Four electrons in a quartic double well, in one dimension

Four electrons (ħ = m = 1) move in the continuum on the whole line, in the potential v(x) = 0.05x⁴ − 0.1x². They have the softened Coulomb repulsion w(r) = 2/√(r² + 1). E is the lowest singlet, and E′ the lowest triplet.

Bounds, including those on v, orbital energies and Onsager's cost, are rounded outwards (lower ones down, upper ones up). Gaps and the percentage recovered come from the printed numbers.

Cutting the line at ±5 with Neumann conditions can only lower E, and v ≥ 28.750 outside. With one, two, three or four electrons out there, their repulsion dropped and the rest bounded as below, the energy is at least 4.320 + 28.750 = 33.070, 1.560 + 2 × 28.750 = 59.060, 0.160 + 3 × 28.750 = 86.410 or 4 × 28.750 = 115.000. So a lower bound for |x| < 5 holds on the whole line, up to 33.070.

Inside the cuts, orbitals 1 to 6 have energies of at least 0.160, 0.674, 1.452, 2.357, 3.367, 4.465. Dropping w gives E ≥ 2 × 0.160 + 2 × 0.674 = 1.668.

Onsager: w is positive definite, so the four electrons with countercharges 1.1, 0.8, 0.8 and 1.1 at −1.75, −0.75, 0.75 and 1.75 have energy ≥ 0, self-terms included. In place of their repulsion, v gains 1.1w(|x + 1.75|) + 0.8w(|x + 0.75|) + 0.8w(|x − 0.75|) + 1.1w(|x − 1.75|), at a cost of ½(4 + 1.1² + 0.8² + 0.8² + 1.1²)w(0) + 1.76w(1) + 0.64w(1.5) + 1.76w(2.5) + 1.21w(3.5) ≤ 12.872. The new levels inside the cuts give E ≥ 2 × 4.877 + 2 × 5.186 − 12.872 = 7.254, recovering 86% of w's effect (about 6.50).

A preliminary trial state gives E ≤ 8.17. Bazley's inequality w ≥ P[P(w + c)⁻¹P]⁻¹P − c holds for any projection P and shift c > 0. If P keeps the orbital products with energy under the cutoff 8.17 + 6c, all others stay at or above 8.17, and a finite matrix gives the bound. Projected singly, the pairs in the orbitals (1,1,2,2), even or odd under exchange, would trade means for harmonic means:
pair | number | ⟨w⟩ | 1/⟨1/(w + 0.3)⟩ − 0.3
(1,1) even | 1 | 1.415 | 1.292
(1,2) odd | 3 | 1.233 − 0.292 ≈ 0.941 | 0.873
(1,2) even | 1 | 1.233 + 0.292 ≈ 1.525 | 1.428
(2,2) even | 1 | 1.205 | 1.010
First order is about 1.668 + 1.415 + 3 × 0.941 + 1.525 + 1.205 ≈ 8.636. The cutoff 9.97 keeps 105 singlets and gives 8.161. The best trial state's main configurations in the first eight orbitals have these uncertified weights.
orbitals | energy | in that matrix's lowest state | in the best trial state
(1,1,2,2) | 2 × 0.160 + 2 × 0.674 = 1.668 | 0.7492 | 0.7490
(1,2,2,3) | 0.160 + 2 × 0.674 + 1.452 = 2.960 | 0.1552 | 0.1549
(1,1,2,4) | 2 × 0.160 + 0.674 + 2.357 = 3.351 | 0.0715 | 0.0716
(1,1,3,3) | 2 × 0.160 + 2 × 1.452 = 3.224 | 0.0089 | 0.0090
(1,2,2,5) | 0.160 + 2 × 0.674 + 3.367 = 4.875 | 0.0048 | 0.0048
(1,2,3,4) | 0.160 + 0.674 + 1.452 + 2.357 = 4.643 | 0.0032 | 0.0032
(1,1,2,6) | 2 × 0.160 + 0.674 + 4.465 = 5.459 | 0.0023 | 0.0023
all others | – | 0.0049 | 0.0052

Rayleigh–Ritz with walls at ±5 gives upper bounds, and gaps are relative to w's effect, 6.50.
c | cutoff | Neumann states | lower | upper | gap | time
0.3 | 9.97 | 105 | 8.1614 | 8.1636 | 0.034% | 50 ms
1 | 14.17 | 285 | 8.16287 | 8.16314 | 0.0042% | 90 ms
2 | 20.17 | 782 | 8.163063 | 8.163101 | 0.00058% | 0.33 s
At the fixed cutoff 14.17, c = 0.05 gives 8.16265, c = 0.5 gives 8.16279, c = 1 gives 8.16287 and c = 1.1 gives only the omitted states' 14.17 − 6 × 1.1 = 7.57. Altogether 8.163063 ≤ E ≤ 8.163101.

The same method encloses the other states.
state | bound without w (inside the cuts) | main orbitals and weight | lower | upper | minus E
lowest triplet | 2.446 | (1,1,2,3), 81% | 8.792346 | 8.792392 | [0.629245, 0.629329]
lowest quintet | 4.643 | (1,2,3,4), 91% | 10.234582 | 10.234604 | [2.071481, 2.071541]
The ratio of the quintet's excitation energy to the triplet's lies in [3.29157, 3.29211].

Other repulsions give:
w | E | E′ − E
0.2/√(r² + 1) | [2.36145, 2.36147] | [0.75437, 0.75441]
0.5/√(r² + 1) | [3.37852, 3.37856] | [0.72442, 0.72450]
1/√(r² + 1) | [5.02465, 5.02469] | [0.68531, 0.68540]
3/√(r² + 1) | [11.14178, 11.14191] | [0.57936, 0.57966]